Bounds on the lowest ²A₁ and ⁴B₂ levels of BeH₂³⁺ (isosceles triangle with apex angle 45°, R = 1.25 bohr)

Three electrons move in the continuum around fixed nuclei: H(1) and H(2) are each a distance R from Be, at an angle of 45°, where R = 1.25. In atomic units Ĥ = h₁ + h₂ + h₃ + 1/r₁₂ + 1/r₁₃ + 1/r₂₃, with h = −∇²/2 − 1/r_H(1) − 4/r_Be − 1/r_H(2). Energies omit the nuclear repulsion, 1/0.957 + 2·4/1.25 ≈ 7.445. The point group is C2v, with H(1) at (0, 0.48, −0.77), Be at (0, 0, 0.38) and H(2) at (0, −0.48, −0.77). In each of the sectors ²A₁ (totally symmetric) and ⁴B₂ (transforming like y), the levels are E₀ ≤ E₁ ≤ …, with each multiplet counted once. Enclose E₀.

Bounds are rounded outwards (lower ones and ρ down, upper ones up). Percentage gaps come from the printed numbers.

The simplest bound unites the centres. With the hydrogen-like g_A = −∇²/2 − 6/r_A, h = (1/6)g_H(1) + (2/3)g_Be + (1/6)g_H(2), so dropping the repulsion and filling each g's shells gives at least −40.5 for doublets (1s² 2s) and −27 for quartets (1s 2s 2p). The states of h below −0.85 are counted by the eigenvalues above 1 of its Birman–Schwinger kernel. Expanding that in 1950 Sturmians, with a bound on the rest, shows that eigenvalue number 31 is at most 0.956, so there are only 30: 13×a₁ + 7×b₂ + 7×b₁ + 3×a₂. Gaussian orbitals |i⟩ approximate those, and 7×a₁ + 4×b₂ + 3×b₁ + a₂ more allow for correlation. Bounds on their residuals prove h ≥ Σ eᵢ|i⟩⟨i| − 0.85(1 − P), where P projects on all 45. These are the main ones used below, with their radius about the centre of charge, their mean inverse distance from each kind of centre (which shows where they sit) and their e:

orbital | √⟨r²⟩ | ⟨1/r_H(1)⟩ | ⟨1/r_Be⟩ | e
1a₁ | 0.567 | 0.82 | 3.99 | −9.617
2a₁ | 1.04 | 1.42 | 1.09 | −4.452
1b₂ | 1.20 | 0.89 | 1.05 | −3.528
1b₁ | 1.22 | 0.74 | 1.08 | −3.368
3a₁ | 1.6 | 0.53 | 1.08 | −3.014
4a₁ | 1.8 | 0.81 | 0.78 | −2.221
2b₂ | 1.7 | 0.82 | 0.72 | −2.170
5a₁ | 2.3 | 0.60 | 0.56 | −1.933
1a₂ | 2.1 | 0.54 | 0.58 | −1.823
3b₂ | 2.7 | 0.46 | 0.53 | −1.695

Without repulsion a configuration has its bare energy, the sum of its e. Bazley's projection restores part of the repulsion: by Cauchy–Schwarz, 1/r₁₂ is at least the operator that is (Q r₁₂ Q)⁻¹ on a set Q of orbital pairs and 0 elsewhere. One use of it is to split Ĥ into pairs, as half the sum of hᵢ + hⱼ + 2/rᵢⱼ. Each term is then above −12.402 (³A₁) as a triplet and −15.086 (¹A₁) as a singlet. That gives (3/4)(−12.402 − 15.086) ≥ −20.616 for doublets, which have on average 3/2 pairs of each kind, and (3/2)(−12.402) ≥ −18.603 for quartets, whose three pairs are all triplets. With the three projected repulsions kept together, a state with an electron outside P is only known to lie above the other two electrons' bound plus that electron's −0.85. That is a ceiling on the bounds, at −17.056 − 0.85 = −17.906 for doublets and −13.206 − 0.85 = −14.056 for quartets. With all pairs in Q, the sectors with the lowest bounds are:

sector | lowest configuration | bare | configurations | E₀ ≥
²A₁ | (1a₁)² 2a₁ | −9.617 − 9.617 − 4.452 = −23.686 | 8280 | −19.788
²B₂ | (1a₁)² 1b₂ | −9.617 − 9.617 − 3.528 = −22.762 | 7716 | −18.888
²B₁ | (1a₁)² 1b₁ | −9.617 − 9.617 − 3.368 = −22.602 | 7460 | −18.717
²A₂ | (1a₁)² 1a₂ | −9.617 − 9.617 − 1.823 = −21.057 | 6904 | −17.909
⁴B₂ | 1a₁ 2a₁ 1b₂ | −9.617 − 4.452 − 3.528 = −17.597 | 3616 | −15.203
⁴B₁ | 1a₁ 2a₁ 1b₁ | −9.617 − 4.452 − 3.368 = −17.437 | 3510 | −15.048
⁴A₁ | 1a₁ 2a₁ 3a₁ | −9.617 − 4.452 − 3.014 = −17.083 | 3700 | −14.917
⁴A₂ | 1a₁ 1b₂ 1b₁ | −9.617 − 3.528 − 3.368 = −16.513 | 3364 | −14.119

The next bare energies in ²A₁ are (1a₁)² 3a₁ at −22.248, (1a₁)² 4a₁ at −21.455 and (1a₁)² 5a₁ at −21.167. The next bare energies in ⁴B₂ are 1a₁ 2a₁ 2b₂ at −16.239, 1a₁ 1b₂ 3a₁ at −16.159 and 1a₁ 2a₁ 3b₂ at −15.764. With Q limited to pairs of the lowest orbitals (25 s in all), the ceiling and the first two levels' bounds are:

orbitals | ²A₁ ceiling | E₀ ≥ | E₁ ≥ | ⁴B₂ ceiling | E₀ ≥ | E₁ ≥
2 | −18.234 | −20.399 | −20.237 | −14.139 | −16.818 | −16.161
3 | −18.232 | −20.397 | −20.234 | −14.139 | −15.460 | −15.385
4 | −18.229 | −20.394 | −20.231 | −14.139 | −15.460 | −15.385
6 | −18.187 | −20.163 | −19.271 | −14.114 | −15.435 | −15.360
9 | −18.181 | −20.142 | −19.162 | −14.106 | −15.332 | −14.952
13 | −18.179 | −20.139 | −18.866 | −14.106 | −15.313 | −14.443
30 | −18.160 | −20.109 | −18.839 | −14.097 | −15.294 | −14.298
37 | −18.111 | −20.030 | −18.770 | −14.078 | −15.249 | −14.271
45 | −17.906 | −19.788 | −18.537 | −14.056 | −15.203 | −14.234

For a normalized ψ of K symmetrized correlated Gaussians, λ = ⟨Ĥ⟩ is an upper bound and r = (Ĥ − λ)ψ is the residual. If λ < ρ ≤ E₁, then (Ĥ − E₀)(Ĥ − ρ) ≥ 0, which gives Temple's E₀ ≥ λ − ‖r‖²/(ρ − λ). Even with half its kinetic energy, h is certified to stay above −18.6. So with T the electrons' kinetic energy and any s > 0, Ĥ + c ≥ (T + s)/2 for c = 55.8 + s/2. Dividing the product by Ĥ + c discounts the residual's short wavelengths, and gives the weighted bound E₀ ≥ λ − μ(ρ + c)/(ρ − λ) for a certified μ ≥ 2⟨r|(T + s)⁻¹|r⟩. Both norms are rounded up far enough to cover the rounding of λ.

²A₁ has ρ = −18.537, s = 20 and c = 65.8:

K | λ | ‖r‖² | μ | Temple's bound | weighted bound | seconds
4 | −19.392 | 85.2 | 0.288 | −119.1 | −35.313 | 0.2
8 | −19.523 | 46.0 | 0.105 | −66.2 | −24.557 | 0.4
16 | −19.577 | 40.6 | 0.0472 | −58.7 | −21.723 | 0.8
32 | −19.598 | 22.8 | 0.0156 | −41.1 | −20.293 | 2.4
64 | −19.604 | 10.9 | 0.00313 | −29.9 | −19.743 | 10
128 | −19.6061 | 5.42 | 0.000739 | −24.68 | −19.6388 | 38
256 | −19.60643 | 2.87 | 0.000131 | −22.30 | −19.61222 | 170

In the last row ρ − λ = 1.06943, so the weighted bound subtracts 0.000131·47.263/1.06943 ≤ 0.00579.

⁴B₂ has ρ = −14.234, s = 20 and c = 65.8:

K | λ | ‖r‖² | μ | Temple's bound | weighted bound | seconds
4 | −14.940 | 59.2 | 0.248 | −98.8 | −33.054 | 0.2
8 | −15.070 | 42.3 | 0.115 | −65.7 | −22.164 | 0.5
16 | −15.138 | 28.1 | 0.0483 | −46.3 | −17.894 | 1.2
32 | −15.165 | 17.6 | 0.0185 | −34.1 | −16.190 | 3.8
64 | −15.175 | 9.07 | 0.00512 | −24.82 | −15.456 | 15
128 | −15.1775 | 5.69 | 0.00138 | −21.21 | −15.2530 | 49
256 | −15.1781 | 2.76 | 0.000332 | −18.11 | −15.1963 | 210

In the last row ρ − λ = 0.9441, so the weighted bound subtracts 0.000332·51.566/0.9441 ≤ 0.0182.

Here are the lower bounds together. In brackets is each one's gap to the best upper bound, relative to the ionization energy (the ion's ground energy, from a separate trial function, less this level's upper bound: −16.898 + 19.606 = 2.708 for ²A₁) and the mean electron repulsion (2.240 for ⁴B₂).

method | ²A₁ | ⁴B₂
united centres | −40.5 (772%) | −27 (528%)
bare | −23.686 (151%) | −17.597 (108%)
pairs | −20.616 (37%) | −18.603 (153%)
Bazley, 45 orbitals | −19.788 (6.7%) | −15.203 (1.1%)
Temple | −22.30 (99%) | −18.11 (131%)
weighted | −19.61222 (0.21%) | −15.1963 (0.81%)
E₀ ∈ | [−19.61222, −19.60643] | [−15.1963, −15.1781]

⁴B₂ − ²A₁ is in [4.41013, 4.43412], and the first row whose bound on ⁴B₂ proves that order is "bare". Adding at least 7.445 for the centres puts ²A₁ above −12.168, at least 1.929 above separated ground-state Be²⁺ + H + H⁺ (at most −(4 − 5/16)² − 1/2 ≤ −14.097, by a screened 1s² trial function). Adding at least 7.445 for the centres puts ⁴B₂ above −7.752, at least 1.248 above separated ground-state Be³⁺ + H + H (−8 − 1/2 − 1/2 = −9). The lowest doublet is ²A₁, as the same methods give ²B₂ ≥ −18.888, ²B₁ ≥ −18.717 and ²A₂ ≥ −17.909. The lowest quartet is ⁴B₂, as the same methods give ⁴B₁ ≥ −15.048, ⁴A₁ ≥ −14.917 and ⁴A₂ ≥ −14.119. The last trial functions have these means, which are not bounds (Σ runs over the electrons or their pairs, and equivalent centres are averaged):

state | kinetic energy | r₁₂ | Σ1/rᵢⱼ | Σ1/r_H(1) | Σ1/r_Be
²A₁ | 15.580 | 1.19 | 3.770 | 3.005 | 8.237
⁴B₂ | 11.763 | 1.59 | 2.240 | 3.023 | 5.784